The transverse-field Ising model on a polyhedron of 12 triangles and 1 hexagon, at Γ = 0.5

With Pauli matrices on 10 sites, H = C − Γ Σ Xᵢ and C = Σ J ZᵢZⱼ over 21 bonds:
J = 2 on 2–3, 7–9
J = 1 on 1–5, 2–5, 3–5, 4–5, 4–7, 5–6, 5–7, 6–7, 8–9, 8–10, 9–10
J = −1 on 1–2, 1–3, 2–6, 3–4, 4–10, 6–8, 7–8, 7–10
Bound the lowest energy E₀.

Bounds are rounded outwards (lower ones down, upper ones up), and the values g(b) are rounded down before they are summed. Errors come from the printed bounds.

C is least, −13, in 2 configurations, such as {5,9} down, which frustrates 2–3, 4–7, 6–7, 8–10. So −13 − 10×0.5 = −18 ≤ E₀ ≤ −13. Give each site half of its bonds' energy, of size at most ½Σ|J|. Xᵢ anticommutes with that, so E₀ ≥ −√(0.5² + 1.5²) − 5×√(0.5² + 2²) − 2×√(0.5² + 2.5²) − √(0.5² + 3²) − √(0.5² + 3.5²) ≥ −23.565. That ignores frustration. Sharing out only 0.15C, and bounding the rest by C's minimum, E₀ ≥ −0.85×13 − √(0.5² + 0.225²) − 5×√(0.5² + 0.3²) − 2×√(0.5² + 0.375²) − √(0.5² + 0.45²) − √(0.5² + 0.525²) ≥ −17.162.

No off-diagonal element is positive, so E₀ ≥ min Hψ/ψ over configurations, for any ψ > 0 (Barta). Take ψ = r^(C/2) with r = 0.641. If flipping site i raises C by 2bᵢ, then Hψ/ψ = Σ g(bᵢ) with g(b) = −b/2 − 0.5×0.641ᵇ, which is at least −3.523 at b = 7, −3.035 at 6, −2.555 at 5, −2.085 at 4, −1.632 at 3, −1.206 at 2, −0.821 at 1, −0.5 at 0, −0.281 at −1, −0.217 at −2, −0.399 at −3, −0.962 at −4, −2.121 at −5, −4.209 at −6, −7.746 at −7. The worst configuration at each value of C:
C | configurations | down spins of the worst | Hψ/ψ
−13 | 2 | {5,9} | g(6) + g(4) + 2g(3) + 4g(2) + 2g(1) ≥ −14.85
−11 | 18 | {2,5,9} | g(5) + 2g(4) + g(3) + 3g(2) + g(1) + g(0) + g(−1) ≥ −13.577
−9 | 44 | {4,5,9} | g(5) + 2g(4) + g(3) + 2g(2) + g(1) + g(0) + g(−1) + g(−2) ≥ −12.588
−7 | 74 | {1,5,9} | 2g(4) + g(3) + 4g(2) + 2g(−1) + g(−3) ≥ −11.587
−5 | 98 | {5} | g(6) + g(3) + 2g(2) + 2g(1) + 2g(0) + g(−1) + g(−4) ≥ −10.964
−3 | 128 | {1,4,5,9} | g(5) + g(4) + 3g(2) + g(0) + g(−1) + g(−2) + 2g(−3) ≥ −10.054
−1 | 164 | {2,3,5,9} | g(4) + g(3) + 3g(2) + 2g(0) + g(−1) + 2g(−5) ≥ −12.858
1 | 140 | {1,4,6,9} | g(5) + g(4) + 5g(0) + g(−1) + 2g(−5) ≥ −11.663
3 | 110 | {1,4,6,7,8} | g(4) + 2g(2) + g(1) + g(0) + g(−1) + 2g(−2) + 2g(−5) ≥ −10.775
5 | 106 | {2,3,5,7,9} | 2g(2) + 4g(0) + g(−1) + g(−3) + 2g(−5) ≥ −9.334
7 | 76 | {2,4,5,6,7,9} | g(3) + 2g(1) + g(0) + 4g(−2) + g(−4) + g(−7) ≥ −13.35
9 | 42 | {1,2,4,5,6,7,9} | g(3) + g(1) + g(0) + g(−1) + 3g(−2) + 2g(−4) + g(−7) ≥ −13.555
11 | 14 | {1…7,9} | g(1) + g(0) + 2g(−1) + 4g(−2) + g(−6) + g(−7) ≥ −14.706
13 | 4 | {2…7,9} | g(0) + g(−1) + 4g(−2) + 2g(−3) + g(−4) + g(−7) ≥ −11.155
15 | 4 | {1,4,5,6,7,9} | g(0) + 3g(−2) + 3g(−3) + 2g(−4) + g(−7) ≥ −12.018
So Barta's bound is E₀ ≥ −14.85.

The eigenvector certifies −13.64215 ≤ E₀ ≤ −13.64214. It has mean X ≈ 0.26, and weight ≈ 0.80 on the 2 minima of C. Optimized Barta and Rayleigh bounds, with sizes counted after symmetry, and errors from that upper end relative to the 0.64214 that it gains below −13:
  log ψ ∝ C (1 parameter): −14.842 (187%) and −13.134 (79%)
  a weight per bond (13 parameters, 0.2 s): −13.773 (20%) and −13.576 (10%)
  + ZᵢZⱼ at distance 2 (23 parameters, 0.2 s): −13.683 (6.4%) and −13.618 (3.8%)
  + all ZᵢZⱼ (27 parameters): −13.678 (5.6%) and −13.625 (2.7%)
  + any function of each bᵢ (45 parameters, 0.4 s): −13.6514 (1.4%) and −13.6394 (0.43%)
Minimizing ⟨H⟩ subject only to ⟨O†O⟩ ≥ 0 needs no enumeration. It gives −14.547 (141%; 88 moments) with O spanned by 1 and single Paulis, −13.932 (45%; 245 moments) with bond ZZ too and −13.6440 (0.29%; 1828 moments, 3 s) with all bond strings.

The two simple lower bounds at other fields, each retuned, with wC shared out among the sites and the rest bounded by C's minimum:
Γ | w | anticommutation ≥ | r | Barta ≥ | E₀ ≤
0.25 | 0.05 | −15.12 | 0.57 | −13.74 | −13.15
1 | 0.3 | −21.33 | 0.724 | −17.73 | −15.65
3 | 0.85 | −37.97 | 0.8608 | −33.76 | −32.15
10 | 1 | −102.76 | 0.9522 | −101.26 | −100.66